A strict-correlation bound on the ground state of four electrons hopping on 7 sites of a simple cubic lattice

A finite lattice model has four spin-polarized electrons, at most one per site. The sites are A (1,0,0), B (1,0,1), C (0,0,2), D (1,0,2), E (0,0,3), F (0,1,3), G (1,1,3). The Coulomb pair energy 100/r is rounded to w = 100, 71, 58, 50, 45, 41, 32, 30 at squared distances r² = 1, 2, 3, 4, 5, 6, 10, 11. A uniform field, adding 5 per unit of the first coordinate, gives the rounded site energies v = A 5, B 5, C 0, D 5, E 0, F 0, G 5. With n_i counting the particles on site i, the Hamiltonian is Ĥ = T + Σ v_i n_i + W, where W is the total repulsion and T hops with amplitude −t = −15 along the bonds AB, BD, CD, CE, EF, FG. E₀ is its lowest eigenvalue.

Bounds are rounded outwards (lower ones down, upper ones up). Gaps come from the printed numbers.

The pair energies are
    B  C   D   E   F   G
A 100 45  50  32  30  32
B     71 100  45  41  45
C        100 100  71  58
D             71  58  71
E                100  71
F                    100

Upper bounds. Without hopping, the best configuration (list of occupied sites) is ABEG, with repulsion 100 + 32 + 32 + 45 + 45 + 71 = 325 and site energy 15, so E₀ ≤ 340. A trial vector from diagonalizing 35 states gives E₀ ≤ 299.49, with ⟨n⟩ = A 0.97, B 0.31, C 0.26, D 0.56, E 0.75, F 0.36, G 0.78 (rounding makes them total 3.99). Gaps are relative to the 40.51 that hopping gains.

Lower bounds. For any potential u, Ĥ = (T + Σ (v_i + u_i) n_i) + (W − Σ u_i n_i). The first part describes free fermions, and is at least the sum of its lowest filled levels, which are rounded down here. The second is classical, and is at least its minimum over the 35 configurations.
1. Take u = 0. The filled levels sum to −26.15 − 17.88 − 8.60 + 3.71 = −48.92. The classical minimum is 325, at ABEG. So E₀ ≥ 276.08 (gap 58%).
2. Take u = −v, which leaves bare hopping. The filled levels sum to −27.72 − 21.22 − 11.49 + 0.00 = −60.43. The classical minimum is 325 + 15 = 340, at ABEG. So E₀ ≥ 279.57 (gap 49%).
3. Take the mean field of the trial occupations, Σ_{j≠i} w_ij ⟨n_j⟩, rounded and shifted: u = (0, 125, 137, 105, 72, 116, 59). The filled levels sum to 3.19 + 58.00 + 66.78 + 98.37 = 226.34. The classical minimum is 386 − 437 = −51, at BCFG. So E₀ ≥ 175.34 (gap 306%).
4. Maximize over u, which is Kohn–Sham theory with the strictly correlated functional, and round: u = (0, 50, 57, 52, 44, 48, 34). The filled levels sum to 0.51 + 20.89 + 32.91 + 42.73 = 97.04. The classical minimum is 325 − 128 = 197, at ABEG (tied with ACDF, ACFG, ADEF, ADEG and BCFG). So E₀ ≥ 294.04 (gap 13%).

Before u is rounded, mixtures of the free ground states and of the classical minima share one density, A 0.96, B 0.34, C 0.33, D 0.53, E 0.67, F 0.41, G 0.77 (uncertified; rounding makes them total 4.01). The determinant of the filled levels is itself a trial state, with energy at most 301.1. The gap of 5.45 has two sources: the trial vector lies 1.12 above step 4's sum of levels and 4.33 above its classical minimum. Eight of the vector's likeliest configurations are
configuration | repulsion W | Σu | W − Σu above its minimum | probability
ADEG | 50 + 32 + 32 + 71 + 71 + 71 = 327 | 130 | 0 | 0.307
ABEG | 100 + 32 + 32 + 45 + 45 + 71 = 325 | 128 | 0 | 0.167
ADEF | 50 + 32 + 30 + 71 + 58 + 100 = 341 | 144 | 0 | 0.104
ACEG | 45 + 32 + 32 + 100 + 58 + 71 = 338 | 135 | 6 | 0.086
ADFG | 50 + 30 + 32 + 58 + 71 + 100 = 341 | 134 | 10 | 0.066
ABEF | 100 + 32 + 30 + 45 + 41 + 100 = 348 | 142 | 9 | 0.049
ACFG | 45 + 30 + 32 + 71 + 58 + 100 = 336 | 139 | 0 | 0.044
ACDG | 45 + 50 + 32 + 100 + 58 + 71 = 356 | 143 | 16 | 0.037

Changing the hopping, with u optimized anew and each gap relative to that hopping's gain:
t | E₀ ≥, with u = 0 | E₀ ≥, best u | E₀ ≤ | gap
2 | 325.8 | 336.79 | 337.99 | 60%
5 | 315.5 | 328.13 | 331.12 | 34%
15 | 276.0 | 294.04 | 299.49 | 13%
20 | 256.0 | 275.74 | 281.97 | 11%
50 | 135.4 | 160.46 | 169.52 | 5.3%
200 | −468.7 | −437.21 | −426.16 | 1.4%